Casimir inequalities for a spin-(½, 1, ½, ½) Heisenberg strip with four sites, one square and one pentagon per cell

Each cell n ∈ ℤ has spins aₙ, bₙ, cₙ and dₙ of lengths ½, 1, ½ and ½ (ħ = 1), and

H = Σₙ [4 (aₙ·bₙ + bₙ·cₙ) + 3 (aₙ·dₙ + dₙ·aₙ₊₁ + bₙ·bₙ₊₁ + cₙ·cₙ₊₁)].

Bound the ground-state energy per cell, e, in exact rationals by adding angular momenta.

Bounds and percentage ranges are rounded outwards (lower ends down, upper ends up), but a fraction's decimal after ≈ is rounded to the nearest. The gap and percentages come from the printed bounds.

Averaged over n, let x = ⟨aₙ·bₙ⟩, y = ⟨aₙ·dₙ + dₙ·aₙ₊₁⟩/2, z = ⟨bₙ·cₙ⟩, u = ⟨bₙ·bₙ₊₁⟩ and v = ⟨cₙ·cₙ₊₁⟩, so that e = 4x + 6y + 4z + 3u + 3v. A block here is two groups of spins, with one coupling inside each and one between them. The pairs in a group of total length A add up to [A(A + 1) − Σs(s + 1)]/2, and groups of lengths A ≥ B have a scalar product in [−B(A + 1), AB]. A block's lowest level, averaged over its images under the lattice's symmetries, is a linear inequality on the means, and a linear program combines these.

Single bonds give x ≥ −1, y ≥ −3/4, z ≥ −1, u ≥ −2 and v ≥ −3/4, so e ≥ −4 − 9/2 − 4 − 6 − 9/4 = −83/4 = −20.75.

Blocks of three spins:
- a₂·(d₁ + b₂) ≥ −½×(3/2 + 1), so x + y ≥ −5/4 (the last optimum had −7/4).
- d₁·(a₁ + a₂) ≥ −½×(1 + 1), so y ≥ −1/2 (was −3/4).
- c₂·(c₁ + b₂) ≥ −½×(3/2 + 1), so z + v ≥ −5/4 (was −7/4).
- b₂·(b₁ + b₃) ≥ −1×(2 + 1), so u ≥ −3/2 (was −2).
Then e = 4(x + y) + 2y + z + 3(z + v) + 3u ≥ −5 − 1 − 1 − 15/4 − 9/2 = −61/4 = −15.25. An optimal point is x = −3/4, y = −1/2, z = −1, u = −3/2, v = −1/4.

Blocks of four spins:
- a₂·(d₁ + b₂ + d₂) ≥ −½×(2 + 1), so x + 2y ≥ −3/2 (was −7/4).
- b₁·(a₁ + c₁ + b₂) ≥ −1×(2 + 1), so x + z + u ≥ −3 (was −13/4).
- b₂·(b₁ + c₂ + b₃) ≥ −1×(5/2 + 1), so z + 2u ≥ −7/2 (was −4).
- c₂·(c₁ + b₂ + c₃) ≥ −½×(2 + 1), so z + 2v ≥ −3/2.
Then e = 3(x + 2y) + (x + z + u) + (z + 2u) + (z + v) + (z + 2v) ≥ −9/2 − 3 − 7/2 − 5/4 − 3/2 = −55/4 = −13.75. An optimal point is x = −3/4, y = −3/8, z = −1, u = −5/4, v = −1/4.

Blocks of five spins:
- b₂·(b₁ + a₂ + c₂ + b₃) ≥ −1×(3 + 1), so x + z + 2u ≥ −4 (was −17/4).
Then e = 3(x + 2y) + (x + z + 2u) + (1/2)(z + 2u) + 2(z + v) + (1/2)(z + 2v) ≥ −9/2 − 4 − 7/4 − 5/2 − 3/4 = −27/2 = −13.5. An optimal point is x = −1/2, y = −1/2, z = −1, u = −5/4, v = −1/4. Such blocks of six gain nothing in x, y, z, u and v alone.

Bring in the uncoupled p = ⟨bₙ·dₙ + dₙ·bₙ₊₁⟩/2 and q = ⟨dₙ·dₙ₊₁⟩, which must cancel in the end:
- With d₁ + b₂ + d₂ of length 0, 1 or 2, 4 a₂·(d₁ + b₂ + d₂) + d₁·b₂ + d₁·d₂ + b₂·d₂ is at least 0 − 7/4 = −7/4, −4 − 3/4 = −19/4 or −6 + 5/4 = −19/4, so 4x + 8y + 2p + q ≥ −19/4.
- With b₁ + b₂ of length 0, 1 or 2, −2 d₁·(b₁ + b₂) + b₁·b₂ is at least 0 − 2 = −2, −1 − 1 = −2 or −2 + 1 = −1, so u − 4p ≥ −2.
- d₁·d₂ ≤ ½×½, so q ≤ 1/4.
Then e = (3/4)(4x + 8y + 2p + q) + (x + z + 2u) + (5/16)(z + 2u) + (19/8)(z + v) + (5/16)(z + 2v) + (3/8)(u − 4p) − (3/4)q ≥ −57/16 − 4 − 35/32 − 95/32 − 15/32 − 3/4 − 3/16 = −417/32 ≈ −13.0313. An optimal point is x = −1/2, y = −27/64, z = −1, u = −5/4, v = −1/4, p = 3/16, q = 1/4.

All two-group blocks of up to six among nine consecutive spins (ordered a₁, b₁, c₁, d₁, a₂, …), with 23 unknowns, give e ≥ −1185/94 ≈ −12.6064 from 16 inequalities, a separate certificate that is not printed. The uncoupled p and q were picked with hindsight, by trying subsets of the means in this program's certificate.

From above, take products of blocks in which two groups at full length are coupled to their least total spin. The projection theorem gives the moments, and a bond between blocks has their product. Periods of 1 and 2 cells were searched.
- Single spins, repeated every two cells: point a₁, c₁, b₂, d₂ up and b₁, d₁, a₂, c₂ down. Then x = −1/2, y = (2×1/4 − 2×1/4)/4 = 0, z = −1/2, u = −1 and v = −1/4, so e ≤ −31/4 = −7.75.
- Pairs, repeated every two cells: couple d₁ with a₂ to a singlet, so that ⟨d₁·a₂⟩ = −3/4; point a₁, c₁, b₂ up and b₁, c₂, d₂ down. Then x = (−1/2 + 0)/2 = −1/4, y = (−3/4 − 1/4 + 2×0)/4 = −1/4, z = −1/2, u = −1 and v = −1/4, so e ≤ −33/4 = −8.25.
- Up to five spins, repeated every two cells: couple d₁ + d₂ (spin 1) with a₂ to total spin ½, pointing down, so that, for example, ⟨d₁·a₂⟩ = −1/2, ⟨dᶻ₁⟩ = −1/3 and ⟨aᶻ₂⟩ = 1/6; couple b₂ + a₃ + c₃ (spin 2) with c₂ + b₃ (spin 3/2) to total spin ½, pointing up, so that, for example, ⟨b₂·b₃⟩ = −3/2, ⟨c₂·a₃⟩ = −3/8, ⟨b₂·c₂⟩ = −3/4, ⟨bᶻ₂⟩ = 1/2, ⟨aᶻ₃⟩ = 1/4, ⟨cᶻ₂⟩ = −1/6 and ⟨bᶻ₃⟩ = −1/3. Then x = (−3/4 + 1/12)/2 = −1/3, y = (−2×1/2 − 2×1/12)/4 = −7/24, z = −3/4, u = (−1/6 − 3/2)/2 = −5/6 and v = (−1/24 − 3/8)/2 = −5/24, so e ≤ −221/24 ≈ −9.2083.

Numerically, locally translation-invariant density matrices on 9 spins certify e ≥ −11.994 (0.6 s for the best cluster tried), and a matrix-product state of bond dimension 32 certifies e ≤ −11.189 (2 s). The gap between the rational bounds −1185/94 (from all two-group blocks) and −221/24 is 3.40, about 30% of |e| ≈ 11.189. By the numerical bounds, the rational lower bound's own error is 18 to 42% of that gap.

The matrix-product state has x = −0.4841, y = −0.3295, z = −0.7572, u = −1.1137, v = −0.3020, p = 0.0571 and q = 0.1761 (uncertified). Its excess over −417/32, which includes its own error, is the sum of each inequality's slack times its multiplier:

inequality | slack | multiplier | product
4x + 8y + 2p + q ≥ −19/4 | 0.4679 | 3/4 | 0.3509
x + z + 2u ≥ −4 | 0.5313 | 1 | 0.5313
z + 2u ≥ −7/2 | 0.5154 | 5/16 | 0.1611
z + v ≥ −5/4 | 0.1908 | 19/8 | 0.4532
z + 2v ≥ −3/2 | 0.1388 | 5/16 | 0.0434
u − 4p ≥ −2 | 0.6579 | 3/8 | 0.2467
q ≤ 1/4 | 0.0739 | 3/4 | 0.0554

These products, from the rounded means, add up to 1.8420.

With coupling J on the y, u and v bonds, e = 4x + 2Jy + 4z + Ju + Jv. Keep to coupled pairs. Other blocks then matter too:
- c₂·(c₁ + c₃) ≥ −½×(1 + 1), so v ≥ −1/2.

J | optimal x, y, z, u, v | e ≥
0 to 8/3 | −1, −1/4, −1, −1, −1/4 | −8 − (7/4)J
8/3 to 4 | −1/2, −1/2, −1, −5/4, −1/4 | −6 − (5/2)J
4 to 16 | −1/2, −1/2, −1/2, −3/2, −1/2 | −4 − 3J